Bounding an observable with 2-RDM conditions: 5 electrons in 6 orbitals of the radical S[B]S

The radical BH₂S₂ (SMILES S[B]S, with its heavy atoms numbered from the left). Bond lengths in Å: S1–B 1.76; S1–H4 1.34. We keep 5 electrons in 6 atom-centred combinations of ROHF/def2-SVP orbitals of the doublet, and freeze the other 34. They are 1 = sp(S1→B), 2 = sp(B→S1), 3 = sp(S1→H4), 4 = s(H4), 5 = sp(B), 6 = p(B).

H = Σ h_pq E_pq + ½ Σ (pq|rs)(E_pq E_rs − δ_qr E_ps), where E_pq = a_p†a_q + b_p†b_q, and a and b annihilate up and down electrons. Our bounds are for this finite model, defined by these rounded integrals, with h_pq = h_qp, (pq|rs) = (qp|rs) = (rs|pq) and all others zero. Repulsion integrals under 3 were replaced by their mean field. All energies are in millihartree.
h11 = −2098, h22 = −1860, h33 = −2022, h44 = −1773, h55 = −1494, h66 = −1442, h12 = −465, h13 = −197, h14 = −66, h15 = 37, h23 = −50, h24 = −6, h25 = −100, h34 = −373, h35 = −67, h45 = −7
(11|11) = 631, (11|22) = 431, (11|33) = 499, (11|44) = 325, (11|55) = 281, (11|66) = 319, (22|22) = 650, (22|33) = 324, (22|44) = 247, (22|55) = 434, (22|66) = 459, (33|33) = 602, (33|44) = 434, (33|55) = 234, (33|66) = 268, (44|44) = 790, (44|55) = 205, (44|66) = 211, (55|55) = 496, (55|66) = 401, (66|66) = 436
(12|12) = 17, (13|13) = 53, (14|14) = 4, (15|15) = 6, (16|16) = 4, (23|23) = 4, (25|25) = 35, (26|26) = 49, (34|34) = 17, (36|36) = 6, (56|56) = 35
(11|12) = 35, (11|13) = 27, (11|14) = 4, (11|15) = −26, (11|24) = −8, (11|25) = −3, (11|34) = −4, (11|35) = 8, (22|12) = 39, (22|13) = 18, (22|14) = 3, (22|15) = −4, (22|23) = −10, (22|24) = −11, (22|25) = −7, (22|35) = 7, (22|45) = 6, (33|12) = 3, (33|13) = 35, (33|14) = 6, (33|15) = −18, (33|23) = 6, (33|24) = −6, (33|25) = 9, (33|34) = 25, (33|45) = −4, (44|13) = 34, (44|15) = −6, (44|23) = 9, (44|24) = −7, (44|25) = 18, (44|34) = 34, (44|45) = −11, (55|12) = 5, (55|13) = 13, (55|14) = 3, (55|15) = 18, (55|23) = −4, (55|24) = −3, (55|25) = 11, (55|35) = −5, (55|45) = 5, (66|12) = 9, (66|13) = 10, (66|14) = 3, (66|15) = 6, (66|23) = −7, (66|24) = −6, (66|45) = 4
(12|13) = 6, (12|15) = −3, (12|35) = 3, (13|14) = −4, (13|15) = 4, (13|25) = 10, (13|34) = 11, (23|25) = 6, (25|34) = 3, (26|36) = −3, (26|56) = 19

We want two-sided bounds on A = E43, the bond order between sp(S1→H4) and s(H4), in the lowest doublet. Which conditions matter for it? The variational 2-RDM (two-electron reduced density matrix) lower bound, or bootstrap, is a semidefinite program. Its unknowns are the one- and two-body moments (expectation values), and it minimizes ⟨H⟩ under conditions that the true state meets. The moments that it finds, the minimizer, need not be those of any state. They can be taken real, and averaged over spin rotations and the changes of orbitals' signs that leave H unchanged. For an open shell, averaging over rotations makes the program smaller but the bound weaker. We start with the sum rules ⟨N⟩ = 5, ⟨E_pq N⟩ = 5⟨E_pq⟩ and ⟨S²⟩ = ¾, and with ⟨O†O⟩ ≥ 0 for every O that removes two electrons (the P condition), adds two (Q) or moves one (G). To bound A, we minimize ⟨A⟩ or ⟨−A⟩ instead, with the ceiling ⟨H⟩ ≤ −7195.43, which is just above the energy of the trial state. At each step we try further conditions, going on to larger ones, up to a limit, if none gains much. We shortlist them by their results, and from that list keep the cheapest that narrows the range at least three quarters as much as the best. Tables also give the gain in the energy bound.

For orbital 1, say, α1 = a1†a1, β1 = b1†b1, α1′ = 1 − α1, n1 = E11, m1 = 2 − n1, q1 = n1 − 1, S1 is its spin, and s1 and d1 project on single and double occupation. A configuration lists the number of electrons in each orbital. We compare with a trial state, here the lowest doublet eigenvector, at −7195.440. Its main configurations, with their weights rounded down, are 111110 31.5%, 201110 17.4%, 112010 13.3%, 021110 8.6%, 110210 8.6%, 202010 6.7%. Numbers are computed in floating point unless they are called proved. Proved bounds are rounded outwards. Unproved energies and gains can be off by 1 in their last digit, as we round them so that they add up. Working uses the printed numbers, an expectation value given without working uses the unrounded moments, and a 0 may be a small number rounded.

The trial state has ⟨A⟩ = 0.9727. Adding λA to H, made Hermitian, would change its energy by λ⟨A⟩ − ½χλ² to second order, with χ = 0.0689 per hartree. So actual states with a small extra energy g can shift ⟨A⟩ by about √(2χg). P, Q and G bound the energy by −7197.933, which is g = 2.503 below the ceiling, and that suggests a range of ±0.0186. Diagonalizing H + λA for all λ shows that actual doublet states within that g shift it by −0.0219 and +0.0153 at most.

Step 1. The range is 0.9486 to 0.9868, a width of 0.0382. We always look at the end that is further from the trial state's value. Here that is the lower end, the minimizer of ⟨A⟩. We show a few of the moments, rounded, in units of 10⁻⁵. We mostly pick ones that differ a lot from the trial state's, or that A or a test below depends on.
moment | meaning | trial state | minimizer
d6 | p(B) doubly occupied | 67 | 194
S2·S5 | spin correlation of sp(B→S1) and sp(B) | 683 | 2048
S3·S5 | spin correlation of sp(S1→H4) and sp(B) | −860 | −2629
S4·S5 | spin correlation of s(H4) and sp(B) | 787 | 2499
E43 | an electron from sp(S1→H4) to s(H4) | 97265 | 94862
E53 | an electron from sp(S1→H4) to sp(B) | 9347 | 12847
E54q3 | an electron from s(H4) to sp(B), times excess electrons in sp(S1→H4) | −4682 | −6297
Against the trial state, the minimizer changes the terms of H that move no electrons by −11.05. Among the others, it saves most on moving an electron from sp(S1→H4) to sp(B) (−4.13).

In the first two steps we search separately for broken equations ⟨[H, E_pq]⟩ = 0, and may reserve a numbered test for one of them, even if other kinds of test promise more. To find the other numbered tests, we scan thousands of simple inequalities at the minimizer, and pick a few that it breaks, favouring short ones with a large estimated gain.

(1) An eigenstate's energy doesn't change to first order when sp(B) is rotated into s(H4), so ⟨[H, E45]⟩ = 0. We write out the commutator's largest terms, with the moments as plain numbers, and add the others last.
⟨[H, E45]⟩ = ⟨57 E43 − 318 E53 − 291 E54n5 + 200 E54q3 + 8 − 11 s4 − 5 s5 + …⟩ = 57(0.94862) − 318(0.12847) − 291(0.05198) + 200(−0.06297) + 8 − 11(0.62596) − 5(0.97326) + 5.802 ≈ −12.452, which is impossible.

Erdahl's T2 condition is ⟨O†O + OO†⟩ ≥ 0 for any sum O of products of a creator followed by two annihilators. The three-body terms cancel.
(2) This tests the amplitude for moving an electron from sp(B→S1) to sp(B) with the T2 operators u = b6†b2a6, v = α6a5 and w = β6a5, writing (u,v) for ⟨u†v + vu†⟩.
(u,u) = ⟨β2α6β6′ + β2′α6′β6⟩ = ⟨½ n6 − d6 − ⅔ S2·S6⟩ = ½(391) − 194 − ⅔(5) ≈ −1.8, which is already impossible
(v,v) = ⟨α5α6 + α5′α6⟩ = ⟨½ n6⟩ = ½(391) = 195.5
(w,w) = ⟨α5β6 + α5′β6⟩ = ⟨½ n6⟩ = ½(391) = 195.5
(u,v) = ⟨−a5†b6†b2a6⟩ = ⟨−⅙ E52n6 − ⅓ E62E56⟩ = −⅙(60) − ⅓(−57) = 9
(u,w) = ⟨a5†b6†b2a6⟩ = ⟨⅙ E52n6 + ⅓ E62E56⟩ = ⅙(60) + ⅓(−57) = −9
(v,w) = ⟨α6β6⟩ = ⟨d6⟩ = 194
For O = 2u − v + w, (O,O) = 4(−1.8) + 195.5 + 195.5 − 4(9) + 4(−9) − 2(194) ≈ −76, which is impossible. The trial state gives 0.

T1 is like T2, but for products of three annihilators.
(3) This tests the amplitude for moving an electron from sp(B→S1) to sp(S1→H4) with the T1 operators u = a1a2b5, v = a1b2a5 and w = a1b3a5.
(u,u) = ⟨α1α2β5 + α1′α2′β5′⟩ = ⟨¼ + ¼ q1q2 + ¼ q1q5 + ¼ q2q5 + ⅓ S1·S2 − ⅓ S1·S5 − ⅓ S2·S5⟩ = 97
(v,v) = ⟨α1β2α5 + α1′β2′α5′⟩ = ⟨¼ + ¼ q1q2 + ¼ q1q5 + ¼ q2q5 − ⅓ S1·S2 + ⅓ S1·S5 − ⅓ S2·S5⟩ = 26031
(w,w) = ⟨α1β3α5 + α1′β3′α5′⟩ = ⟨¼ + ¼ q1q3 + ¼ q1q5 + ¼ q3q5 − ⅓ S1·S3 + ⅓ S1·S5 − ⅓ S3·S5⟩ = 24424
(u,v) = ⟨−a2†b5†b2a5⟩ = ⟨⅔ S2·S5⟩ = 1365
(u,w) = ⟨−a5†b3†b5a2⟩ = ⟨−⅙ E32 − ⅙ E32q5 − ⅓ E52E35⟩ = −1370
(v,w) = ⟨−b3†b2 + b3†b2α1 + b3†b2α5⟩ = ⟨⅙ E32 + ⅓ E32q1 + ⅓ E32q5 + ⅙ E12E31 + ⅙ E52E35⟩ = 393
For O = 18u − v + w, (O,O) = 324(97) + 26031 + 24424 − 36(1365) + 36(−1370) − 2(393) = −17363, which is impossible. The trial state gives 46389.

T2′ extends T2 by letting each of its two squares add its own single annihilators, on any of the same orbitals, to O. Braces limit O to some orbitals. Three sets in braces give the orbitals for each of O's three factors. We can ask that a few orbitals have a positive reduced density matrix, with only the electron numbers and spins that the other orbitals can complete. Its higher moments are new unknowns, shared with any other condition on those orbitals. A triangle inequality says that the probabilities of an occupation pattern on three spin orbitals and of its opposite have a nonnegative sum. The Brillouin conditions are ⟨[H, E_pq]⟩ = 0, which holds in any eigenstate.
A condition's cost is its number of Lagrange multipliers: one for an equation or inequality, and r(r + 1)/2 for each spin block with r rows, which makes 2034 for P, Q and G.
To search for good orbitals for a type of condition, we estimate the gains of many choices for the end that we look at, solve with up to three of the most promising, and list the best for that end. Other candidates may just take the orbitals of a numbered test. In all we solve with 16 conditions, and list 9.
condition | cost | energy gain | least ⟨A⟩ | greatest ⟨A⟩ | width
(1) alone | 1 | 0.000 | 0.9499 | 0.9856 | 0.0357
T2 on {6}†{6}{2,5} | 13 | 0.008 | 0.9487 | 0.9868 | 0.0381
Brillouin conditions | 15 | 0.000 | 0.9508 | 0.9843 | 0.0335
T1 on {3,4,5} | 37 | 0.055 | 0.9490 | 0.9867 | 0.0377
density matrix of {1,2,5} | 104 | 0.360 | 0.9500 | 0.9857 | 0.0357
T2 on {5}†{2,3,5}{3,4,5} | 126 | 0.055 | 0.9489 | 0.9867 | 0.0378
T1 on {1,2,3,5} | 220 | 0.127 | 0.9494 | 0.9865 | 0.0371
all triangle inequalities | 440 | 0.003 | 0.9486 | 0.9868 | 0.0382
T2′ on {1,3,4,5}†{3}{3,4,5} | 442 | 0.115 | 0.9495 | 0.9866 | 0.0371
The Brillouin conditions close 0% of the energy gap, and 12% of the range. We keep the Brillouin conditions.

Step 2. We look at the lower end, the minimizer of ⟨A⟩. The unit is now 10⁻⁴.
moment | meaning | trial state | minimizer
S3·S4 | spin correlation of sp(S1→H4) and s(H4) | −4373 | −4657
S3·S5 | spin correlation of sp(S1→H4) and sp(B) | −86 | −240
S4·S5 | spin correlation of s(H4) and sp(B) | 79 | 231
E43 | an electron from sp(S1→H4) to s(H4) | 9727 | 9508
E53 | an electron from sp(S1→H4) to sp(B) | 935 | 1063

(4) This tests the amplitude for moving an electron from s(H4) to sp(B) with the T1 operators u = a3a4b5, v = a3a4b4 and w = a3a5b5.
(u,u) = ⟨α3α4β5 + α3′α4′β5′⟩ = ⟨¼ + ¼ q3q4 + ¼ q3q5 + ¼ q4q5 + ⅓ S3·S4 − ⅓ S3·S5 − ⅓ S4·S5⟩ = 14
(v,v) = ⟨α3α4β4 + α3′α4′β4′⟩ = ⟨½ − ½ s4 + ½ q3q4⟩ = 15
(w,w) = ⟨α3α5β5 + α3′α5′β5′⟩ = ⟨½ − ½ s5 + ½ q3q5⟩ = 85
(u,v) = ⟨−b5†b4 + b5†b4α3 + b5†b4α4⟩ = ⟨⅓ E54 − ½ E54m4 + ⅓ E54q3 + ⅙ E34E53⟩ = 17
(u,w) = ⟨−a5†a4 + a5†a4α3 + a5†a4β5⟩ = ⟨−⅓ E54 + ½ E54n5 + ⅙ E54q3 − ⅙ E34E53⟩ = −38
(v,w) = ⟨a5†b5†b4a4⟩ = ⟨½ E54²⟩ = −10
For O = 3u − 2v + w, (O,O) = 9(14) + 4(15) + 85 − 12(17) + 6(−38) − 4(−10) = −121, which is impossible. The trial state gives 117.

The stability condition is ⟨[O†, [H, O]]⟩ ≥ 0 for every combination O of the E_pq, which keeps N and S and so can't lower the energy.
We solve with 13 conditions, and list 8.
condition | cost | energy gain | least ⟨A⟩ | greatest ⟨A⟩ | width
(4) alone | 1 | 0.002 | 0.9509 | 0.9843 | 0.0334
(4) with any coefficients | 6 | 0.018 | 0.9509 | 0.9843 | 0.0334
density matrix of {1,2,5} | 104 | 0.376 | 0.9519 | 0.9834 | 0.0315
density matrices of {1,2,5}, {2,5,6} and {3,4,5} | 312 | 0.646 | 0.9536 | 0.9828 | 0.0292
all triangle inequalities | 440 | 0.003 | 0.9508 | 0.9843 | 0.0335
T1 on {1,4}{1,2,3,4}{2,3,4,5} | 510 | 0.930 | 0.9560 | 0.9827 | 0.0267
T2 on {1,2,3,5}†{1,2}{3,5} | 664 | 0.312 | 0.9519 | 0.9837 | 0.0318
stability condition | 666 | 0.000 | 0.9508 | 0.9843 | 0.0335
We keep T1 on {1,4}{1,2,3,4}{2,3,4,5}.

Step 3. We look at the lower end, the minimizer of ⟨A⟩.
moment | meaning | trial state | minimizer
d6 | p(B) doubly occupied | 7 | 23
S3·S5 | spin correlation of sp(S1→H4) and sp(B) | −86 | −171
S3·S6 | spin correlation of sp(S1→H4) and p(B) | 0 | 4
E43 | an electron from sp(S1→H4) to s(H4) | 9727 | 9560
E53 | an electron from sp(S1→H4) to sp(B) | 935 | 1013

(5) The spin of sp(S1→H4) can couple to p(B) only while that holds one electron, and S3·S6 is −¾ in a singlet and ¼ in a triplet. So S3·S6 ≤ ¼ s6.
⟨¼ s6 − S3·S6⟩ = ¼(4) − 4 = −3, which is impossible. The trial state gives 0.

(6) While p(B) holds one electron, the other orbitals have spin 0 or 1, to make ½ in all. Then S6·S = ½(S² + S6² − (S − S6)²) is ¾ or −¼. So S6·S ≤ ¾ s6.
⟨S6·S⟩ = ⟨¾ s6 + S1·S6 + S2·S6 + S3·S6 + S4·S6 + S5·S6⟩ = ¾(4) + 0 + 1 + 4 + 2 + 2 = 12
⟨¾ s6 − S6·S⟩ = ¾(4) − 12 = −9, which is impossible. The trial state gives 0.

We solve with 23 conditions, and list 10. From a long list like this one we also drop some at random, but never the best of all for that end.
condition | cost | energy gain | least ⟨A⟩ | greatest ⟨A⟩ | width
(6) alone | 1 | 0.080 | 0.9565 | 0.9824 | 0.0259
(5) alone | 1 | 0.008 | 0.9561 | 0.9827 | 0.0266
(6) for every choice of orbitals | 6 | 0.084 | 0.9565 | 0.9824 | 0.0259
(5) for every choice of orbitals | 30 | 0.012 | 0.9562 | 0.9827 | 0.0265
T2 on {1,2,5} | 423 | 0.111 | 0.9565 | 0.9822 | 0.0257
stability condition | 666 | 0.000 | 0.9560 | 0.9827 | 0.0267
T1 on {1,2,3,4,5} | 875 | 0.275 | 0.9580 | 0.9820 | 0.0240
density matrices of {1,2,3,5} and {1,2,4,5} | 1692 | 0.994 | 0.9633 | 0.9792 | 0.0159
T2′ on {1,2,5,6}†{1,2,6}{2,5,6} | 2380 | 0.295 | 0.9574 | 0.9816 | 0.0242
T2 on {1,2,4,5} | 2380 | 0.352 | 0.9580 | 0.9815 | 0.0235
We keep the density matrices of {1,2,3,5} and {1,2,4,5}.

Step 4. We look at the lower end, the minimizer of ⟨A⟩. The unit is now 10⁻⁵.
moment | meaning | trial state | minimizer
d6 | p(B) doubly occupied | 67 | 123
S3·S5 | spin correlation of sp(S1→H4) and sp(B) | −860 | −1734
S4·S5 | spin correlation of s(H4) and sp(B) | 787 | 1613
E43 | an electron from sp(S1→H4) to s(H4) | 97265 | 96332
E53 | an electron from sp(S1→H4) to sp(B) | 9347 | 9837

(7) An odd number of electrons in sp(B) leaves a net spin. With Y = q5 and T = S5 − 2 S6, Y + 2Tz is odd, so its square is at least 1, and averaging over rotations gives 3Y² + 4T² ≥ 3.
⟨Y²⟩ = ⟨1 − s5⟩ = 100000 − 97868 = 2132
⟨T²⟩ = ⟨¾ s5 + 3 s6 − 4 S5·S6⟩ = ¾(97868) + 3(9) − 4(16) = 73364
⟨3Y² + 4T² − 3⟩ = 3(2132) + 4(73364) − 300000 = −148, which is impossible. The trial state gives 0.

(8) W = S4·S6 − 3 S1·S6 vanishes unless p(B) has an unpaired electron. If only orbital 4 has one too, W ≥ −¾, and if only 1 has, W ≥ −¾. If both have, W is −½ in the quartet and ½ ± ½√13 in the doublets. So, rounding down, W ≥ −(11/8) s6.
⟨(11/8) s6 + S4·S6 − 3 S1·S6⟩ = (11/8)(9) + 0 − 3(12) ≈ −23.6, which is impossible. The trial state gives 0.

Doublet or quartet limits O to that spin.
We solve with 18 conditions, and list 10.
condition | cost | energy gain | least ⟨A⟩ | greatest ⟨A⟩ | width
(7) alone | 1 | 0.010 | 0.9634 | 0.9791 | 0.0157
(7) for every choice of orbitals | 30 | 0.010 | 0.9634 | 0.9791 | 0.0157
density matrix of {1,4,6} | 104 | 0.007 | 0.9634 | 0.9792 | 0.0158
(8) for every choice of orbitals | 120 | 0.013 | 0.9634 | 0.9791 | 0.0157
doublet T2 on {3,4,5} | 378 | 0.011 | 0.9634 | 0.9792 | 0.0158
density matrices of {1,2,6}, {1,5,6}, {2,5,6} and {3,4,5} | 416 | 0.104 | 0.9642 | 0.9787 | 0.0145
T1 on {1,2,3,4,5} | 875 | 0.101 | 0.9644 | 0.9787 | 0.0143
all of T1 | 2695 | 0.182 | 0.9651 | 0.9782 | 0.0131
quartet T2 on {1,2,3,4,5}†{1,3,4,5,6}{2,3,4,5,6} | 2850 | 0.139 | 0.9647 | 0.9785 | 0.0138
T2 on {1,2,3,4,5}†{1,2,3,4}{1,3,4,5} | 7945 | 0.234 | 0.9656 | 0.9779 | 0.0123
We keep all of T1.

Step 5. We look at the lower end, the minimizer of ⟨A⟩.
moment | meaning | trial state | minimizer
d6 | p(B) doubly occupied | 67 | 99
S3·S5 | spin correlation of sp(S1→H4) and sp(B) | −860 | −1452
S4·S5 | spin correlation of s(H4) and sp(B) | 787 | 1344
E43 | an electron from sp(S1→H4) to s(H4) | 97265 | 96514
E53 | an electron from sp(S1→H4) to sp(B) | 9347 | 9720

(9) The spin of sp(B) can couple to p(B) only while that holds one electron. So S5·S6 ≤ ¼ s6.
⟨¼ s6 − S5·S6⟩ = ¼(7) − 15 = −13.25, which is impossible. The trial state gives 0.

We solve with 17 conditions, and list 10.
condition | cost | energy gain | least ⟨A⟩ | greatest ⟨A⟩ | width
density matrix of {5,6} | 15 | 0.017 | 0.9653 | 0.9781 | 0.0128
quartet T2 on {3,4,5}†{1,3,4,6}{2,3,4,6} | 465 | 0.001 | 0.9651 | 0.9782 | 0.0131
stability condition | 666 | 0.000 | 0.9651 | 0.9782 | 0.0131
density matrix of {1,2,5,6} | 846 | 0.145 | 0.9668 | 0.9772 | 0.0104
quartet T2 on {1,2,3,4,5} | 1275 | 0.040 | 0.9655 | 0.9779 | 0.0124
T2 on {1,2,3,5}†{3,4}{1,2,4,5} | 2236 | 0.031 | 0.9655 | 0.9780 | 0.0125
T2′ on {1,3,4,5} | 2928 | 0.088 | 0.9659 | 0.9775 | 0.0116
quartet T2 | 4095 | 0.049 | 0.9656 | 0.9779 | 0.0123
T2′ on {1,2,3,4,5}†{3,4}{1,2,3,4,5} | 4725 | 0.130 | 0.9666 | 0.9773 | 0.0107
T2′ on {1,2,3,4,5} | 10455 | 0.282 | 0.9688 | 0.9759 | 0.0071
We keep T2′ on {1,2,3,4,5}.

For comparison, we add whole conditions to P, Q and G in place of ours.
condition | cost | energy gap | width | width with the Brillouin conditions too
all of T1 | 2695 | 0.867 | 0.0222 | 0.0196
all of T2′ | 30201 | 0.046 | 0.0055 | 0.0049

For the member of the multiplet with Sz = S, which S₊ annihilates, instead of the average over rotations, P, Q and G alone would cost 5772 and leave an energy gap of 0.991.

For the conditions that we kept, the Lagrange multipliers write A and −A as constants plus terms with nonnegative expectation values (sum-of-squares certificates, too long to print). Rounding them and the trial state, checking in exact arithmetic and rounding the result outwards proves 0.9688 ≤ ⟨A⟩ ≤ 0.9759.